BHe⁶⁺ at a bond length of 2, 5fπ state: a lower bound for an excited state, by cutting at its nodes

An electron moves around two fixed nuclei on the z axis: A, of charge 5, at z = −1, and B, of charge 2, at z = 1. The boron nucleus is A, not B. The electron's distances are a from A and b from B. In atomic units, without the constant Coulomb energy between A and B,
  H = −∇²/2 + V, with V = −5/a − 2/b.
Use the prolate spheroidal coordinates λ = (a + b)/2 and μ = (a − b)/2, and let p = λ² − μ², so that λ ≥ 1, −1 ≤ μ ≤ 1 and V = 3μ/p − 7λ/p. The eigenfunctions with angular momentum 1 about the axis can be taken to be (x + iy) times a function of λ times a function of μ. E is the energy of the one with one node in λ and two nodes in μ, named here by its united-atom limit. Numerically, E ≈ −1.02988 (computed). The task is to prove E ≥ −1.032 without a basis set.

With the factor x + iy taken out, 2p(H + 1.032) acts as the sum of
  L = −(λ² − 1)∂²/∂λ² − 4λ∂/∂λ + 2.064λ² − 14λ and
  M = −(1 − μ²)∂²/∂μ² + 4μ∂/∂μ + 6μ − 2.064μ².
Let F be L's eigenvalue with one node, and G be M's with two nodes. If −1.032 is replaced by a higher energy, F + G falls, because p > 0, and it vanishes at E. So the claim is that F + G ≥ 0. Numerically F ≈ −9.3090 and G ≈ 9.3453, so the two lower bounds can afford to lose 0.0363 between them.

To bound an eigenvalue with n nodes, cut the range at any n points. Vanishing there is n conditions, so by the min–max principle the eigenvalue is at least the lowest of the pieces' own lowest eigenvalues, for functions that vanish at the cuts. Nothing is lost if the cuts are at the true nodes. By Barta's inequality, a piece's lowest eigenvalue is at least the infimum of w = Lφ/φ, or Mφ/φ, for any smooth φ that is positive inside it. Take φ to be exp(−S) times a factor that vanishes at the cuts, with separate coefficients in S on each piece. Each round works on one variable, and first tries moving its cuts, if any are free to move. If there are none, or that wins back too little of the loss, it adds a term instead. The terms to try are drawn at random from a short list, with some constants sized from the computed mean of λ on its outermost piece. They are judged by the total over the pieces, since moving the cuts can share out a gain. Optimized values are only computed. The losses come from the printed numbers, as does the final percentage, which is rounded up.

A hydrogen-like 5f orbital with this energy has its radial node at r ≈ 2.78. At that distance from the axis in the midplane, λ = √(1 + r²), so first cut at λ = 3.
On 1 ≤ λ ≤ 3, with φ = (3 − λ) exp(−αλ),
  w = −α²(λ² − 1) + (4α − 14)λ + 2.064λ² − 2α(λ² − 1)/(3 − λ) + 4λ/(3 − λ).
The best choice is α ≈ 0.465, for which inf w ≈ −11.49.
On λ ≥ 3, with φ = (λ − 3) exp(−αλ),
  w = −α²(λ² − 1) + (4α − 14)λ + 2.064λ² + 2α(λ² − 1)/(λ − 3) − 4λ/(λ − 3).
The best choice is α ≈ 1.03, for which inf w ≈ −8.72.

First cut μ at the nodes of the united atom's spherical harmonic, μ = −0.45 and 0.45. With only μ in S, some piece has no bound (computed), so include μ² too.
On −1 ≤ μ ≤ −0.45, with φ = (−0.45 − μ) exp(−αμ − βμ²),
  w = 2β(1 − μ²) + (6 − 4α)μ − (8β + 2.064)μ² − 2α(1 − μ²)/(−0.45 − μ) − 4μ/(−0.45 − μ) − 4βμ(1 − μ²)/(−0.45 − μ) − (1 − μ²)(α + 2βμ)².
The best choice is α ≈ 1.10 and β ≈ −0.029, for which inf w ≈ 3.8.
On −0.45 ≤ μ ≤ 0.45, with φ = (0.45 + μ)(0.45 − μ) exp(−αμ − βμ²),
  w = 2β(1 − μ²) + (6 − 4α)μ − (8β + 2.064)μ² − (10μ² − 2)/((0.45 + μ)(0.45 − μ)) − 4αμ(1 − μ²)/((0.45 + μ)(0.45 − μ)) − 8βμ²(1 − μ²)/((0.45 + μ)(0.45 − μ)) − (1 − μ²)(α + 2βμ)².
The best choice is α ≈ 0.177 and β ≈ −0.217, for which inf w ≈ 9.3.
On 0.45 ≤ μ ≤ 1, with φ = (μ − 0.45) exp(−αμ − βμ²),
  w = 2β(1 − μ²) + (6 − 4α)μ − (8β + 2.064)μ² + 2α(1 − μ²)/(μ − 0.45) + 4μ/(μ − 0.45) + 4βμ(1 − μ²)/(μ − 0.45) − (1 − μ²)(α + 2βμ)².
The best choice is α ≈ −1.25 and β ≈ 0.343, for which inf w ≈ 13.5.

Round 1. The bounds lose 2.2 on F and 5.5 on G, so work on G. The lowest piece is −1 ≤ μ ≤ −0.45. A piece's level rises as it shrinks, so adjust the cuts numerically, towards equal bounds. Rounded, the new cuts are at μ = −0.6211 and 0.2268, and inf w on the pieces is 9.288, 9.290 and 9.289.

Round 2. The bounds lose 2.2 on F and 0.057 on G, so work on F. The lowest piece is 1 ≤ λ ≤ 3. A piece's level rises as it shrinks, so adjust the cut numerically, towards equal bounds. Rounded, the new cut is at λ = 2.8, and inf w on the pieces is −10.51 and −10.34.

Round 3. The bounds lose 1.2 on F and 0.057 on G, so work on F. An attempt to move the cut gains little. The piece whose bound is furthest below its own computed level is λ ≥ 2.8, where the best S is about 1.05λ, for which w is 20.4, −8.3, −10.2, 5.1 and 95.8 at λ = 2.9, 3.6, 4.9, 8.2 and 14.6. Try another term in S:
  term | inf w on each piece
  1/λ | −9.88, −9.15
  ln(5 + λ) | −9.81, −9.55
  1/(1 + λ) | −9.63, −8.92
  λ² | −9.90, −10.34
  λ³ | −10.03, −10.34
On the unbounded piece, λ² or λ³ would send w to −∞, so neither is ever used there, and the last entry in such a row is just the old bound.
Keep 1/(1 + λ), which has the highest total, so that S = αλ + β/(1 + λ).

Round 4. The bounds lose 0.32 on F and 0.057 on G, so work on F. The lowest piece is 1 ≤ λ ≤ 2.8. A piece's level rises as it shrinks, so adjust the cut numerically, towards equal bounds. Rounded, the new cut is at λ = 2.752, and inf w on the pieces is −9.406 and −9.408.

Round 5. The bounds lose 0.099 on F and 0.057 on G, so work on F. An attempt to move the cut gains little. The piece whose bound is furthest below its own computed level is λ ≥ 2.752, where the best S is about 1.23866λ + 5.65/(1 + λ), for which w is −8.885, −9.096, −9.408, −5.378 and 32.351 at λ = 2.9, 3.5, 4.8, 8.1 and 14.6. Try another term in S:
  term | inf w on each piece
  1/λ | −9.383, −9.217
  ln(5 + λ) | −9.375, −9.225
  1/(5 + λ) | −9.376, −9.192
  λ³ | −9.377, −9.408
Keep 1/(5 + λ), which has the highest total, so that S = αλ + β/(1 + λ) + γ/(5 + λ).

Round 6. The bounds lose 0.067 on F and 0.057 on G, so work on F. The lowest piece is 1 ≤ λ ≤ 2.752. A piece's level rises as it shrinks, so adjust the cut numerically, towards equal bounds. Rounded, the new cut is at λ = 2.7386, and inf w on the pieces is −9.3124 and −9.3128.

Round 7. The bounds lose 0.0038 on F and 0.057 on G, so work on G. An attempt to move the cuts gains little. The piece whose bound is furthest below its own computed level is 0.2268 ≤ μ ≤ 1, where the best S is about −0.3249μ + 0.14μ², for which w is 16.240, 9.518, 9.291, 9.351 and 9.332 at μ = 0.27, 0.44, 0.61, 0.78 and 0.94. Try another term in S:
  term | inf w on each piece
  1/(2 + μ) | 9.317, 9.300, 9.374
  μ⁶ | 9.317, 9.293, 9.349
  ln(2 − μ) | 9.321, 9.305, 9.357
  μ⁴ | 9.319, 9.296, 9.360
  ln(1 + μ²) | 9.322, 9.298, 9.374
Keep ln(1 + μ²), which has the highest total, so that S = αμ + βμ² + γ ln(1 + μ²).

Round 8. The bounds lose 0.0038 on F and 0.047 on G, so work on G. The lowest piece is −0.6211 ≤ μ ≤ 0.2268. A piece's level rises as it shrinks, so adjust the cuts numerically, towards equal bounds. Rounded, the new cuts are at μ = −0.62151 and 0.22448, and inf w on the pieces is 9.3418, 9.3420 and 9.3419.

The bounds are now about −9.3128 and 9.3418, whose sum is safely positive. So it is enough to prove F ≥ −9.33 and G ≥ 9.33. On each piece, try subsets of the terms, and keep the fewest that leave room for rounding. Round their coefficients one at a time, optimizing the rest again. With these rounded coefficients, each piece's inequality is one for a polynomial on an interval, and is proved by Bernstein subdivision:
  1 ≤ λ ≤ 2.7386: φ = (2.7386 − λ) exp(−S) with S = 1.26λ + 3.6/(1 + λ) + 10/(5 + λ) gives w ≥ −9.33
  λ ≥ 2.7386: φ = (λ − 2.7386) exp(−S) with S = 1.363λ + 2.56/(1 + λ) + 20/(5 + λ) gives w ≥ −9.33
  −1 ≤ μ ≤ −0.62151: φ = (−0.62151 − μ) exp(−S) with S = 3.25μ + 0.27μ² + ln(1 + μ²) gives w ≥ 9.33
  −0.62151 ≤ μ ≤ 0.22448: φ = (0.22448 − μ)(0.62151 + μ) exp(−S) with S = 0.746μ − 0.064μ² − 0.02 ln(1 + μ²) gives w ≥ 9.33
  0.22448 ≤ μ ≤ 1: φ = (μ − 0.22448) exp(−S) with S = −0.65μ + 0.08μ² + 0.43 ln(1 + μ²) gives w ≥ 9.33
Hence F + G ≥ 0, and E ≥ −1.032, which is within 0.21% of the computed E.